Certifying the spin gap of a C₁₀H₁₀ dianion with one triangle in the Hubbard model

The neutral parent is C₁₀H₁₀, with the SMILES [CH2]C([CH2])=CC(C=C)=C1C=C1. Its 10 carbons, numbered in that order, have one π orbital each, and the 10 bonds are 1–2–3, 4–5–6–7, 8–9–10, 2–4, 5–8 and 8–10. The Hamiltonian is H = −t Σ hᵢⱼ + U Σ nᵢ↑nᵢ↓, where hᵢⱼ = Σσ (c†ᵢσ cⱼσ + h.c.) hops along a bond. Here t = 1 and U = 1, so energies are in units of t.

For 12 π electrons in this finite lattice model, E(S) is the lowest energy with total spin S. Which spin lies lowest, and by how much?

Bounds are rounded outwards (lower ones down, upper ones up). Gaps and percentages come from the rounded numbers.

The Hückel levels are −2.3324, −1.8106, −1.3733, −0.5509, 0, 0.3746, 1 (twice), 1.5876 and 2.1050, so 12 free electrons close a shell below a gap of 0.6254. The table has the first four of the five possible spins.

S | multiplets | free electrons | E(S) ≤ (Lanczos vector)
0 | 13,860 | −11.39 | −7.703
1 | 20,790 | −10.76 | −7.392
2 | 8,250 | −9.76 | −6.724
3 | 1,155 | −7.62 | −5.013

The trial states suggest Δ = E(1) − E(0) ≈ 0.311, but a positive lower bound on Δ needs a lower bound on E(1) above −7.703. We minimize ⟨H⟩ over moments for which ⟨A†B⟩ is a positive semidefinite matrix, and verify the dual solution in interval arithmetic. The sector enters as ⟨A†Z⟩ = 0 for Z = Σnᵢ − 12 and the total Sᶻ − S and S⁺, which annihilate a multiplet's top state. Moments are averaged over the four permutations of the atoms that preserve H. Rung 0 draws A and B from 1, cᵢσ, nᵢ, nᵢ↑nᵢ↓, cᵢ↑cᵢ↓ and the spins Sᵢ, and each later rung adds a family, all together with adjoints, spin-rotated images and i ↔ j.

rung | added | moments | seconds | E(0) ≥ | E(1) ≥ | Δ ≥ | Δ ≤
0 | – | 224 and 408 | 0.4 | −9.153 | −8.760 | −1.057 | 1.761
1 | nᵢ↓cᵢ↑ on the 10 atoms | 312 and 584 | 0.7 | −7.934 | −7.549 | 0.154 | 0.542
2 | Sᶻᵢcⱼ↑ + S⁻ᵢcⱼ↓ on the 10 bonds | 597 and 1180 | 2.7 | −7.748 | −7.439 | 0.264 | 0.356
3 | Sᶻᵢcₖ↑ + S⁻ᵢcₖ↓ on the 10 pairs i, k two bonds apart | 1034 and 2173 | 13 | −7.730 | −7.423 | 0.280 | 0.338
4 | nᵢcⱼ↑ on the 10 bonds | 1584 and 3310 | 35 | −7.719 | −7.407 | 0.296 | 0.327
5 | c†ᵢσ cⱼσ′ and cᵢσ cⱼσ′ on the 10 bonds | 1831 and 3965 | 46 | −7.717 | −7.406 | 0.297 | 0.325

Rung 1 is the first to prove Δ > 0, and the last bracket is 9.0% as wide as the expected gap. For the other spins, rung 1 without the condition on S⁺ gives E(S) ≥ −6.809 for all S ≥ 2. So the ground state is a singlet, and these bounds put every other spin at least 0.297 higher. The differences of each rung's two lower bounds, 0.385, 0.309, 0.307, 0.312 and 0.311 from rung 1 on, are only estimates. At rung 3, a rotation-invariant mixture with only ⟨S²⟩ ≥ 2 has 1034 moments and gives E(1) ≥ −7.728, a loss of 0.305. Keeping Sᶻ = 1 but dropping the condition on S⁺ gives −7.423, with no loss at these digits.

Some uncertified moments at rung 5, beside the symmetry-averaged trial states', are:

moment | S = 0, optimum | S = 0, trial | S = 1, optimum | S = 1, trial
⟨Sᶻ₁⟩ | 0.000 | 0.000 | 0.050 | 0.047
⟨Sᶻ₂⟩ | 0.000 | 0.000 | −0.005 | −0.007
⟨Sᶻ₄⟩ | 0.000 | 0.000 | 0.191 | 0.199
⟨Sᶻ₅⟩ | 0.000 | 0.000 | 0.030 | 0.030
⟨Sᶻ₆⟩ | 0.000 | 0.000 | 0.002 | 0.00006
⟨Sᶻ₇⟩ | 0.000 | 0.000 | 0.060 | 0.057
⟨Sᶻ₈⟩ | 0.000 | 0.000 | 0.047 | 0.041
⟨Sᶻ₉⟩ | 0.000 | 0.000 | 0.287 | 0.293
⟨h₁₂⟩ | 1.160 | 1.159 | 1.216 | 1.221
⟨h₂₄⟩ | 1.033 | 1.035 | 0.916 | 0.909
⟨h₄₅⟩ | 0.852 | 0.840 | 1.100 | 1.102
⟨h₅₆⟩ | 0.956 | 0.952 | 0.928 | 0.919
⟨h₅₈⟩ | 1.244 | 1.252 | 1.036 | 1.036
⟨h₆₇⟩ | 1.614 | 1.621 | 1.657 | 1.672
⟨h₈₉⟩ | 0.770 | 0.770 | 1.010 | 1.026
⟨h₉,₁₀⟩ | 1.624 | 1.644 | 0.496 | 0.466
electrons per orbital at 0.0000 | 1.994 | 1.994 | 1.972 | 1.985
electrons per orbital at 0.3746 | 1.914 | 1.941 | 1.014 | 1.001
electrons per orbital at 1.0000 | 0.051 | 0.038 | 0.515 | 0.515
electrons per orbital at 1.5876 | 0.024 | 0.022 | 0.027 | 0.025

For other values of U the first rungs give these lower bounds on Δ.

U | E(0) ≤ | E(1) ≤ | difference | rung 1 | rung 2 | rung 3
2 | −4.400 | −4.338 | 0.062 | −0.435 | −0.098 | −0.046
4 | 1.039 | 1.028 | −0.011 | −1.167 | −0.402 | −0.305
8 | 10.202 | 10.222 | 0.020 | −1.787 | −0.542 | −0.444
16 | 26.981 | 26.994 | 0.013 | −2.231 | −0.660 | −0.552